Proving Temple's hypothesis for ¹A₁, ³B₂ and ¹B₂ in Be₂H⁷⁺ (isosceles triangle with apex angle 90°, R = 0.5 bohr)

Two electrons move in the continuum around fixed nuclei: Be(1) and Be(2) are each a distance R from H, at an angle of 90°, where R = 0.5. In atomic units Ĥ = h₁ + h₂ + 1/r₁₂, with h = −∇²/2 − 4/r_Be(1) − 1/r_H − 4/r_Be(2). Energies omit the nuclear repulsion, 2·4/0.5 + 16/0.707 ≈ 38.63. The point group is C2v, with Be(1) at (0, 0.35, −0.04), H at (0, 0, 0.31) and Be(2) at (0, −0.35, −0.04). In each of the sectors ¹A₁ (totally symmetric), ³B₂ (transforming like y) and ¹B₂, the levels are E₀ ≤ E₁ ≤ …, with each multiplet counted once. How much repulsion must a bound on E₁ keep for Temple's inequality to bound E₀?

Bounds are rounded outwards (lower ones and ρ down, upper ones up). Gaps and widths come from the printed numbers, and the gaps are rounded up.

For a normalized ψ of K symmetrized correlated Gaussians, λ = ⟨Ĥ⟩ is an upper bound and r = (Ĥ − λ)ψ is the residual. If λ < ρ ≤ E₁, then (Ĥ − E₀)(Ĥ − ρ) ≥ 0, which gives Temple's E₀ ≥ λ − ‖r‖²/(ρ − λ). Even with half its kinetic energy, h is certified to stay above −26. So with T the electrons' kinetic energy and any s > 0, Ĥ + c ≥ (T + s)/2 for c = 52 + s/2. Dividing the product by Ĥ + c discounts the residual's short wavelengths, and gives the weighted bound E₀ ≥ λ − μ(ρ + c)/(ρ − λ) for a certified μ ≥ 2⟨r|(T + s)⁻¹|r⟩. Both norms are rounded up far enough to cover the rounding of λ.

The states of h below −3.6 are counted by the eigenvalues above 1 of its Birman–Schwinger kernel. Expanding that in 1518 Sturmians, with a bound on the rest, shows that eigenvalue number 14 is at most 0.94, so there are only 13: 6×a₁ + 3×b₂ + 3×b₁ + a₂. Gaussian orbitals |i⟩ approximate those, and 3×a₁ + 2×b₂ + a₂ + b₁ more, marked °, allow for correlation. Bounds on their residuals prove h ≥ Σ eᵢ|i⟩⟨i| − 3.6(1 − P), where P projects on all 20. These are the main ones used below, with their radius about the centre of charge, their mean inverse distance from each kind of centre (which shows where they sit) and their e:

orbital | √⟨r²⟩ | ⟨1/r_Be(1)⟩ | ⟨1/r_H⟩ | e
1a₁ | 0.451 | 2.86 | 2.32 | −17.220
1b₂ | 0.559 | 2.95 | 1.79 | −12.956
2a₁ | 0.774 | 1.50 | 2.00 | −8.089
3a₁ | 1.2 | 1.15 | 1.10 | −6.256
2b₂ | 1.4 | 1.06 | 0.91 | −4.921
3b₂ | 1.2 | 1.04 | 1.00 | −4.632
8a₁° | 0.91 | 2.71 | 1.70 | −1.722
4b₂° | 1.0 | 1.79 | 1.62 | −1.422
5b₂° | 1.1 | 2.51 | 1.43 | −1.156

Without repulsion a configuration has its bare energy, the sum of its e. A state with an electron outside P is only known to lie above −17.220 − 3.6 = −20.820, a ceiling on every bound from these orbitals. Bazley's projection restores part of the repulsion: by Cauchy–Schwarz, 1/r₁₂ is at least the operator that is (Q r₁₂ Q)⁻¹ on a set Q of configurations and 0 elsewhere, so that replacement lowers every level. A bound is set either by an eigenvalue of the matrix inside Q or by something left outside. Q starts from the lowest two configurations. Each later step adds the lowest one outside if that holds the bound down, and otherwise the one that gains most at that step. The first few give a certificate: with their bare energies D on a diagonal and a rounded matrix M ≥ Q r₁₂ Q, completing squares in D + M⁻¹ − x leaves as many negative ones as there are eigenvalues below x. That is done with the exact M⁻¹ and shown rounded, without terms under 0.0005, and rounding M and x can leave it a little below the table's row for the same configurations. The conclusions use each table's last row, and not these short certificates. Each table also shows how far below λ the two bounds on E₀ fall with that ρ, rounded up.

¹A₁ has 9·10/2 (a₁⊗a₁) + 5·6/2 (b₂⊗b₂) + 4·5/2 (b₁⊗b₁) + 2·3/2 (a₂⊗a₂) = 73 configurations. With K = 256 (46 s), λ = −32.2842126, ‖r‖² = 1.12, s = 10, c = 57 and μ = 3.55×10⁻⁶.

added to Q | its bare energy | ρ set by | ρ | ρ − λ | Temple gap | weighted gap
nothing |  | (1b₂)² | −25.912 | 6.3722126 | 0.176 | 0.0000174
(1a₁)² | −17.220 − 17.220 = −34.440 | (1b₂)² | −25.912 | 6.3722126 | 0.176 | 0.0000174
(1b₂)² | −12.956 − 12.956 = −25.912 | 1a₁ 2a₁ | −25.309 | 6.9752126 | 0.161 | 0.0000162
1a₁ 2a₁ | −17.220 − 8.089 = −25.309 | Q's matrix | −24.388 | 7.8962126 | 0.142 | 0.0000147
1b₂ 2b₂ | −12.956 − 4.921 = −17.877 | Q's matrix | −24.351 | 7.9332126 | 0.142 | 0.0000147
1b₂ 5b₂° | −12.956 − 1.156 = −14.112 | Q's matrix | −24.293 | 7.9912126 | 0.141 | 0.0000146
1a₁ 8a₁° | −17.220 − 1.722 = −18.942 | Q's matrix | −24.260 | 8.0242126 | 0.140 | 0.0000145
all 73 |  | Q's matrix | −24.121 | 8.1632126 | 0.138 | 0.0000143

Dropping the repulsion already gives ρ > λ. For the first three, with x = −24.389:

rows of M | rows of M⁻¹, to four decimals | diagonal of D + M⁻¹ − x
0.582  −0.158  −0.002 | 1.8296  0.4101  0.0180 | −8.2214
−0.158  0.706  −0.025 | 0.4101  1.5100  0.0499 | −0.0130
−0.002  −0.025  0.773 | 0.0180  0.0499  1.2953 | 0.3753

The quadratic form is about −8.221(v₁ − 0.050v₂ − 0.002v₃)² + 0.375(v₃ + 0.135v₂)² + 0.0006v₂². Outside Q nothing is below 1a₁ 3a₁ at −23.476, so E₁ ≥ −24.389, against the table's −24.388.

³B₂ has 9·5 (a₁⊗b₂) + 4·2 (b₁⊗a₂) = 53 configurations. With K = 256 (49 s), λ = −28.7955731, ‖r‖² = 1.23, s = 10, c = 57 and μ = 3.03×10⁻⁶.

added to Q | its bare energy | ρ set by | ρ | ρ − λ | Temple gap | weighted gap
nothing |  | 1a₁ 2b₂ | −22.141 | 6.6545731 | 0.185 | 0.0000159
1a₁ 1b₂ | −17.220 − 12.956 = −30.176 | 1a₁ 2b₂ | −22.141 | 6.6545731 | 0.185 | 0.0000159
1a₁ 2b₂ | −17.220 − 4.921 = −22.141 | 1a₁ 3b₂ | −21.852 | 6.9435731 | 0.178 | 0.0000154
1a₁ 3b₂ | −17.220 − 4.632 = −21.852 | Q's matrix | −21.404 | 7.3915731 | 0.167 | 0.0000146
1a₁ 5b₂° | −17.220 − 1.156 = −18.376 | Q's matrix | −21.355 | 7.4405731 | 0.166 | 0.0000146
1a₁ 4b₂° | −17.220 − 1.422 = −18.642 | Q's matrix | −21.347 | 7.4485731 | 0.166 | 0.0000146
1b₂ 8a₁° | −12.956 − 1.722 = −14.678 | Q's matrix | −21.339 | 7.4565731 | 0.165 | 0.0000145
all 53 |  | Q's matrix | −21.321 | 7.4745731 | 0.165 | 0.0000145

Dropping the repulsion already gives ρ > λ. For the first three, with x = −21.405:

rows of M | rows of M⁻¹, to four decimals | diagonal of D + M⁻¹ − x
0.811  −0.107  0.026 | 1.2465  0.0964  −0.0220 | −7.5245
−0.107  1.370  −0.057 | 0.0964  0.7388  0.0323 | 0.0028
0.026  −0.057  1.226 | −0.0220  0.0323  0.8176 | 0.3706

The quadratic form is about −7.525(v₁ − 0.013v₂ + 0.003v₃)² + 0.371(v₃ + 0.086v₂)² + 0.0013v₂². Outside Q nothing is below 1b₂ 2a₁ at −21.045, so E₁ ≥ −21.405, against the table's −21.404.

¹B₂ has 9·5 (a₁⊗b₂) + 4·2 (b₁⊗a₂) = 53 configurations. With K = 256 (48 s), λ = −27.5707002, ‖r‖² = 1.17, s = 10, c = 57 and μ = 5.50×10⁻⁶.

added to Q | its bare energy | ρ set by | ρ | ρ − λ | Temple gap | weighted gap
nothing |  | 1a₁ 2b₂ | −22.141 | 5.4297002 | 0.216 | 0.0000354
1a₁ 1b₂ | −17.220 − 12.956 = −30.176 | 1a₁ 2b₂ | −22.141 | 5.4297002 | 0.216 | 0.0000354
1a₁ 2b₂ | −17.220 − 4.921 = −22.141 | 1a₁ 3b₂ | −21.852 | 5.7187002 | 0.205 | 0.0000339
1a₁ 3b₂ | −17.220 − 4.632 = −21.852 | Q's matrix | −21.385 | 6.1857002 | 0.190 | 0.0000317
1a₁ 5b₂° | −17.220 − 1.156 = −18.376 | Q's matrix | −21.322 | 6.2487002 | 0.188 | 0.0000315
1b₂ 3a₁ | −12.956 − 6.256 = −19.212 | Q's matrix | −21.303 | 6.2677002 | 0.187 | 0.0000314
1b₂ 8a₁° | −12.956 − 1.722 = −14.678 | Q's matrix | −21.291 | 6.2797002 | 0.187 | 0.0000313
all 53 |  | Q's matrix | −21.261 | 6.3097002 | 0.186 | 0.0000312

Dropping the repulsion already gives ρ > λ. For the first three, with x = −21.386:

rows of M | rows of M⁻¹, to four decimals | diagonal of D + M⁻¹ − x
0.495  −0.128  0.034 | 2.0734  0.1927  −0.0489 | −6.7166
−0.128  1.363  −0.057 | 0.1927  0.7530  0.0299 | −0.0020
0.034  −0.057  1.218 | −0.0489  0.0299  0.8238 | 0.3578

The quadratic form is about −6.717(v₁ − 0.029v₂ + 0.007v₃)² + 0.358(v₃ + 0.079v₂)² + 0.0013v₂². Outside Q nothing is below 1b₂ 2a₁ at −21.045, so E₁ ≥ −21.386, against the table's −21.385.

Below, E₀ is enclosed by λ and the smallest gap. Separate Ritz calculations bound E₁ from above. The width of E₀'s enclosure is given relative to the ionization energy (the ion's ground energy, from a separate trial function, less this level's upper bound: −17.219 + 32.284 = 15.065 for ¹A₁, −17.219 + 28.795 = 11.576 for ³B₂, −17.219 + 27.570 = 10.351 for ¹B₂).

sector | leading configurations of E₀ → E₁ (uncertified) | E₀ | width | E₁ | E₁ − E₀
¹A₁ | (1a₁)² (99%) → (1b₂)² (86%) | [−32.2842269, −32.2842126] | 0.000095% | [−24.121, −23.957] | [8.163, 8.328]
³B₂ | 1a₁ 1b₂ (over 99%) → 1a₁ 2b₂ (98%) | [−28.7955876, −28.7955731] | 0.00013% | [−21.321, −21.285] | [7.474, 7.511]
¹B₂ | 1a₁ 1b₂ (99%) → 1a₁ 2b₂ (98%) | [−27.5707314, −27.5707002] | 0.00030% | [−21.261, −21.188] | [6.309, 6.383]

The second Ritz value of ψ's Gaussians, −21.216 in ³B₂ and −21.144 in ¹B₂, is above E₁ and would be a false ρ. The lowest triplet is ³B₂, as the same methods give ³A₁ ≥ −24.056, ³B₁ ≥ −23.673 and ³A₂ ≥ −20.914.